Bounds on the addition energy of a seven-site cluster with 11 bonds in the Hubbard model

The seven sites have one orbital each, and the 11 bonds are 1–2–…–7, 1–7, 2–6, 3–5, 3–7 and 4–6. The Hamiltonian is H = −t Σ hᵢⱼ + U Σ nᵢ↑nᵢ↓, where hᵢⱼ = Σσ (c†ᵢσ cⱼσ + h.c.) hops along a bond. Here t = 1 and U = 8, so energies are in units of t.

E(N) is the lowest energy of this finite lattice model with N electrons and any spin. We bound Δ = E(6) + E(4) − 2E(5).

Bounds are rounded outwards (lower ones down, upper ones up). Differences and percentages come from the printed numbers.

The one-electron levels are −3.2687, −1.2727, 0 (twice), 0.6696, 1 and 2.8718, so five free electrons leave an open shell, with one in the two orbitals at 0.

energy | N = 4 | N = 5 | N = 6 | second difference
free electrons | −9.0828 | −9.0828 | −9.0828 | 0.0000
least interaction energy | 0 | 0 | 0 | 0
best determinant found (upper bounds) | −5.413 | −4.667 | −3.817 | 0.104
Lanczos vector (upper bounds) | −6.903 | −5.968 | −4.879 | 0.154

The Lanczos vectors have spins 0, 1/2 and 0. To prove Δ > 0, lower bounds on E(4) and E(6) must add up to more than 2×(−5.968) = −11.936. For each N we minimize ⟨H⟩ over moments for which ⟨A†B⟩ is a positive semidefinite matrix and ⟨A†(Σnᵢ − N)⟩ = 0, averaging over the eight permutations of the sites that preserve H, and verify the dual solution in interval arithmetic. For N = 5 every multiplet has a member with total Sᶻ = ½, so that is fixed too. Operators that lead to an impossible sector are set to annihilate the state. Rung 0 draws A and B from 1, cᵢσ, nᵢ, nᵢ↑nᵢ↓, cᵢ↑cᵢ↓ and the spins Sᵢ, and each later rung adds a family, all together with adjoints, spin-rotated images and i ↔ j.

rung | added | most moments | seconds | E(4) ≥ | E(5) ≥ | E(6) ≥ | Δ ≥ | Δ ≤
0 | – | 120 | 0.1 | −9.083 | −9.083 | −9.083 | −6.230 | 6.384
1 | nᵢ↓cᵢ↑ on the 7 sites | 168 | 0.1 | −7.423 | −6.990 | −6.176 | −1.663 | 2.198
2 | Sᶻᵢcⱼ↑ + S⁻ᵢcⱼ↓ on the 11 bonds | 368 | 0.4 | −7.091 | −6.441 | −5.352 | −0.507 | 1.100
3 | Sᶻᵢcₖ↑ + S⁻ᵢcₖ↓ on the 8 pairs i, k two bonds apart | 600 | 0.8 | −6.971 | −6.185 | −5.084 | −0.119 | 0.588
4 | three-site density matrices, ρ ⪰ 0 on the 21 connected triples | 1222 | 3.4 | −6.938 | −6.123 | −5.001 | −0.003 | 0.464
5 | c†ᵢσ cⱼσ′ and cᵢσ cⱼσ′ on the 11 bonds | 1310 | 3.1 | −6.935 | −6.119 | −4.999 | 0.002 | 0.456
6 | nᵢcⱼ↑ on the 11 bonds | 1520 | 4.0 | −6.919 | −6.078 | −4.970 | 0.047 | 0.374
7 | S⁺ᵢcⱼ↓ on the 11 bonds | 1782 | 6.0 | −6.919 | −6.057 | −4.970 | 0.047 | 0.332

Rung 5 is the first to prove Δ > 0. By the last, five electrons are favoured over both 4 and 6 for every chemical potential between −5.968 + 6.919 = 0.951 and −4.970 + 5.968 = 0.998. The last brackets on the three energies are 0.016, 0.089 and 0.091 wide, which makes that on Δ 0.285 wide, or 185% of the trial states' |Δ|.

Rung 7 gives these bounds when it is told less about the sector.

rung 7 with | E(4) ≥ | E(5) ≥ | E(6) ≥ | Δ ≥ | Δ ≤
no condition on Sᶻ | −6.919 | −6.107 | −4.970 | 0.047 | 0.432
only ⟨Σnᵢ⟩ = N | −6.920 | −6.111 | −4.970 | 0.046 | 0.440

These are some of the last rung's uncertified moments, with the symmetry-averaged trial states' in brackets.

moment | N = 4 | N = 5 | N = 6
⟨n₁⟩ | 0.637 (0.635) | 0.700 (0.635) | 0.933 (0.934)
⟨n₂⟩ | 0.590 (0.589) | 0.705 (0.624) | 0.930 (0.968)
⟨n₃⟩ | 0.462 (0.459) | 0.758 (0.834) | 0.850 (0.861)
⟨n₄⟩ | 0.630 (0.634) | 0.687 (0.724) | 0.754 (0.703)
Σ⟨nᵢ↑nᵢ↓⟩ | 0.106 (0.108) | 0.143 (0.158) | 0.199 (0.215)

Around other electron numbers, rung 7 gives:

N | E(N) ≥ | E(N) ≤ | Δ ≥ | trial Δ | Δ ≤
2 | −5.912 | −5.911 | – | – | –
3 | −6.754 | −6.753 | 0.675 | 0.692 | 0.694
4 | −6.919 | −6.903 | 0.995 | 1.085 | 1.117
5 | −6.057 | −5.968 | 0.047 | 0.154 | 0.332
6 | −4.970 | −4.879 | 0.872 | 1.047 | 1.229
7 | −2.829 | −2.743 | 3.874 | 4.257 | 4.429
8 | 3.358 | 3.650 | 0.178 | 0.520 | 1.104
9 | 10.307 | 10.563 | – | – | –